A moment bootstrap for the Hubbard model on the Lieb lattice at n = 2/3

Spin-½ electrons move on an infinite two-dimensional lattice with sites A, B and C in each cell. Each cell's bonds, with the far end's cell offset in brackets, are A–B, A–C, B–A(1,0), C–A(0,1). Coordination numbers are 4 for A, and 2 for B and C.

  H = −Σ_bonds t T_ij + Σ_sites U d_i,

with T_ij = Σ_σ (c†_iσ c_jσ + h.c.), n_i = n_i↑ + n_i↓ and d_i = n_i↑ n_i↓. Here t = 1 and U = 4. There are n = 2/3 electrons per site, or 2 per cell, and e is the ground-state energy per site. Which families of operators raise the lower bound on e most?

Bounds on e are rounded outwards (lower ones down, upper ones up). Gaps and percentages come from the rounded bounds.

For any operators O_a, the matrix ⟨O_a† O_b⟩ is positive semidefinite. The expectation values (moments) of a ground state averaged over the symmetries of H obey this. So the least energy of all symmetric moments that do, and that have the given density, is a lower bound, which a sum of squares certifies. Sites are named by position, so B10 is site B of cell (1,0). The equations of motion
  [c↑(A11), H] = −[c↑(B01) + c↑(C10) + c↑(B11) + c↑(C11)] + 4 n↓(A11) c↑(A11),
  [c↑(B00), H] = −[c↑(A00) + c↑(A10)] + 4 n↓(B00) c↑(B00)
suggest which O to try.

Positive density matrices on single bonds, kept throughout, give e ≥ −1.5469. At that optimum the amplitudes g = ⟨c†_i↑ c_j↑⟩ around site A have Σg² = 4 × 0.337² ≈ 0.454, above Pauli's limit ⟨n↑⟩(1 − ⟨n↑⟩) = 0.412 × 0.588 ≈ 0.242. Operators are taken from windows: those of radius 0 to 3, counted in bonds, around the site B00 hold 1, 3, 9 and 15 sites. Taking as O every c_i and c†_i in the largest window gives −1.2280. That optimum has Σg² = 4 × 0.239² ≈ 0.228. The site is empty, spin up, spin down or doubly occupied with probabilities 0.2041, 0.3854, 0.3854 and 0.0251, for which Cauchy–Schwarz allows 0.3854(√0.2041 + √0.0251)² ≈ 0.144, so no state has these moments. Adding b_iσ = (2n_i,−σ − 1)c_iσ gives −1.0151. With windows of radius 0, 1, 2 and 3 this bound is −1.5469, −1.4771, −1.0406 and −1.0151.

Upper bounds come from trial states. Uncorrelated sites, filled at random so as to minimize just the on-site terms, have energy 0. A Hartree–Fock state in a doubled cell (local spins up to 0.27, hardly any net spin, densities that differ by up to 0.18 on equivalent sites) gives e ≤ −0.8133. Separate strips holding 15/16 of the bonds, in matrix-product states of bond dimension 120, give e ≤ −0.8507. A gap is the distance from a lower bound to −0.8507, relative to the energy 0.8507 gained over the uncorrelated sites.

Each round now tries every remaining family and keeps the best. One-site operators fill the window of radius 3, and the others that of radius 2, which has 8 bonds. Here a pair i, j is a bond; a triple i, j, k is any three connected sites; l is two bonds from i; ñ_i = n_i − 1; S is the spin. Adjoints and all spin components are included. The 3-site ρ is the density matrix of the sites A00 B00 C00, A00 B00 A10 and B00 A10 B10. A ground state also has ⟨[H, O]⟩ = 0, which is tried for number-conserving O of low degree whose equation needs no new moments. Trials above a size limit were skipped. Each entry is the rise of the rounded lower bound, in percent of the distance 0.1644 from −1.0151 to the upper bound, and 0 stands for anything under 0.05.
family | new moments at first | round 1 | round 2 | round 3 | round 4 | round 5
{n_i, n_i², S_i, c†_i c_j} | 154 | 0 | 0 | 0 | 0.1 | not tried
{c_i c_i, c_i c_j} | 51 | 0 | 0 | 0 | 0 | not tried
ñ_i c_j | 101 | 7.0 | 3.8 | 0.5 | 1.5 | kept
S_i c_j | 122 | 11.1 | kept | kept | kept | kept
c†_i c_j c_j | 101 | 1.5 | 2.4 | 0.3 | 1.0 | not tried
ñ_i ñ_j | 12 | 0 | 0 | 0 | 0 | 0
c†_i c_j c_k | 847 | 4.7 | 3.5 | 1.1 | kept | kept
c_i c_j c_k | 130 | 0 | 0 | 0 | 0.3 | not tried
S_i S_l | 55 | 0 | 0 | 0 | 0 | not tried
3-site ρ | 141 | 0 | 3.8 | kept | kept | kept
⟨[H, O]⟩ = 0 | 0 | 2.6 | 0.2 | 0.4 | 0.5 | 0.4
Once S_i c_j is in, the gain from 3-site ρ grows from 0% to 3.8%. Once c†_i c_j c_k is in, the gain from ñ_i c_j grows from 0.5% to 1.5%. Most of what ñ_i c_j offered in round 2 is also supplied by 3-site ρ.

In the ladder each row adds to those above it. The last columns are some uncertified means at one optimum. Sums and limits use their unrounded values.
added | moments | largest matrix | seconds for this solve alone | lower bound | gap | d_i on A | d_i on B and C | T_ij | S_i·S_j | Σg² | its Cauchy–Schwarz limit
bonds only | 14 | 4 | <0.1 | −1.5469 | 82% | 0.113 | 0.037 | 1.347 | −0.197 | 0.454 | 0.228
c_i | 30 | 15 | <0.1 | −1.2280 | 44% | 0.025 | 0.005 | 0.956 | −0.285 | 0.228 | 0.144
b_i | 68 | 30 | <0.1 | −1.0151 | 19% | 0.061 | 0.021 | 0.864 | −0.195 | 0.187 | 0.205
S_i c_j | 190 | 46 | <0.1 | −0.9968 | 17% | 0.085 | 0.022 | 0.876 | −0.112 | 0.192 | 0.219
3-site ρ | 307 | 46 | 0.2 | −0.9906 | 16% | 0.086 | 0.022 | 0.872 | −0.110 | 0.190 | 0.219
c†_i c_j c_k | 1341 | 124 | 5 | −0.9888 | 16% | 0.086 | 0.022 | 0.872 | −0.109 | 0.190 | 0.219
ñ_i c_j | 1592 | 140 | 6 | −0.9864 | 16% | 0.087 | 0.022 | 0.871 | −0.108 | 0.190 | 0.220
⟨[H, O]⟩ = 0 | 1592 | 140 | 6 | −0.9858 | 16% | 0.090 | 0.023 | 0.875 | −0.108 | 0.192 | 0.221
all the others at once | 2213 | 156 | 11 | −0.9833 | 16% | 0.090 | 0.023 | 0.874 | −0.108 | 0.191 | 0.221

From the bound −0.9858 after round 5, leaving out b_i costs 0.0420; c_i costs 0.0381; S_i c_j costs 0.0074; c†_i c_j c_k costs 0.0033; ñ_i c_j costs 0.0022; ⟨[H, O]⟩ = 0 costs 0.0006; 3-site ρ costs 0.0005.

The gap 0.1326 of the best bound splits among the terms of H by the difference of their uncertified means:
term | coefficient per site | mean in the bound | in the best trial state | part of the gap
d_i on A | 4/3 | 0.0898 | 0.0862 | −0.005
d_i on B and C | 8/3 | 0.0232 | 0.0257 | 0.007
T_ij | −4/3 | 0.8736 | 0.7757 | 0.131

Result: −0.9833 ≤ e ≤ −0.8507, a gap of 16%. The best mean-field energy found, −0.8133, is too high by 0.0374 to 0.1700.